Slicing a valley into transverse oscillators

A particle in two dimensions has H = −∇² + V with V = 4x⁴ − 2x² + 36(y − x)² (ħ²/2m = 1). E₀ is its lowest energy. Bound E₀ from below by solving for y at fixed x, and from above by a trial state.

Bounds are rounded outwards (lower ones down, upper ones up). Gaps and percentages come from the rounded numbers as printed.

At fixed x the y oscillator has energy at least 6. So E₀ is at least the lowest level of a particle on the line, for which now V = 4x⁴ − 2x² + 6. Its ground state is even, so work on x > 0. For real W(x), integrating ‖ψ′ + Wψ‖² by parts gives H = A†A + U, with A = d/dx + W and U = V + W′ − W² (W(0) = 0 leaves no boundary term). As A†A ≥ 0, E₀ ≥ inf U, and a number lies under U if the difference can be written with no negative term.

With W = ax, U = 4x⁴ − (a² + 2)x² + a + 6, and inf U is largest near a = 1.18. For W = x,
  W′ = 1 and W² = x²
  U = 4x⁴ − 3x² + 7
  U − 32/5 = 4x⁴ − 3x² + 3/5 = 4(x² − 3/8)² + 3/80 ≥ 0
so E₀ ≥ 32/5 = 6.4.

With W = bx² + ax, U = (4 − b²)x⁴ − 2abx³ − (a² + 2)x² + 2bx + a + 6, and inf U is largest near a = 0.953 and b = 0.927. For W = x² + x,
  W′ = 2x + 1 and W² = x⁴ + 2x³ + x²
  U = 3x⁴ − 2x³ − 3x² + 2x + 7
  U − 27/4 = 3x⁴ − 2x³ − 3x² + 2x + 1/4 = x(x − 7/8)²(3x + 13/4) + (25/64)(x − 5/8)² + 399/4096 ≥ 0
so E₀ ≥ 27/4 = 6.75.

Upper bound, in the plane. Under ψ², let x and y − κx be independent Gaussians with variances α and β, and means 0. The Gaussian has ⟨H⟩ = 1/(4α) + 1/(4β) + κ²/(4β) + 12α² − 2α + 36β + 36α(1 − κ)², and α = 5/24, β = 5/48 and κ = 3/4 give E₀ ≤ 6/5 + 12/5 + 27/20 + 5/48 + 15/4 + 15/32 = 4451/480 < 9.273.

So 6.750 ≤ E₀ ≤ 9.273, a gap of 27% of the zero-point energy (9.48). Numerically (uncertified) E₀ ≈ 9.2261. On the same scale the lower bounds 6.400 and 6.750 miss it by 30% and 26%, and the upper by 0.49%. The problem on the line has its level near 7.1879, so slicing causes 82% of the best lower bound's miss.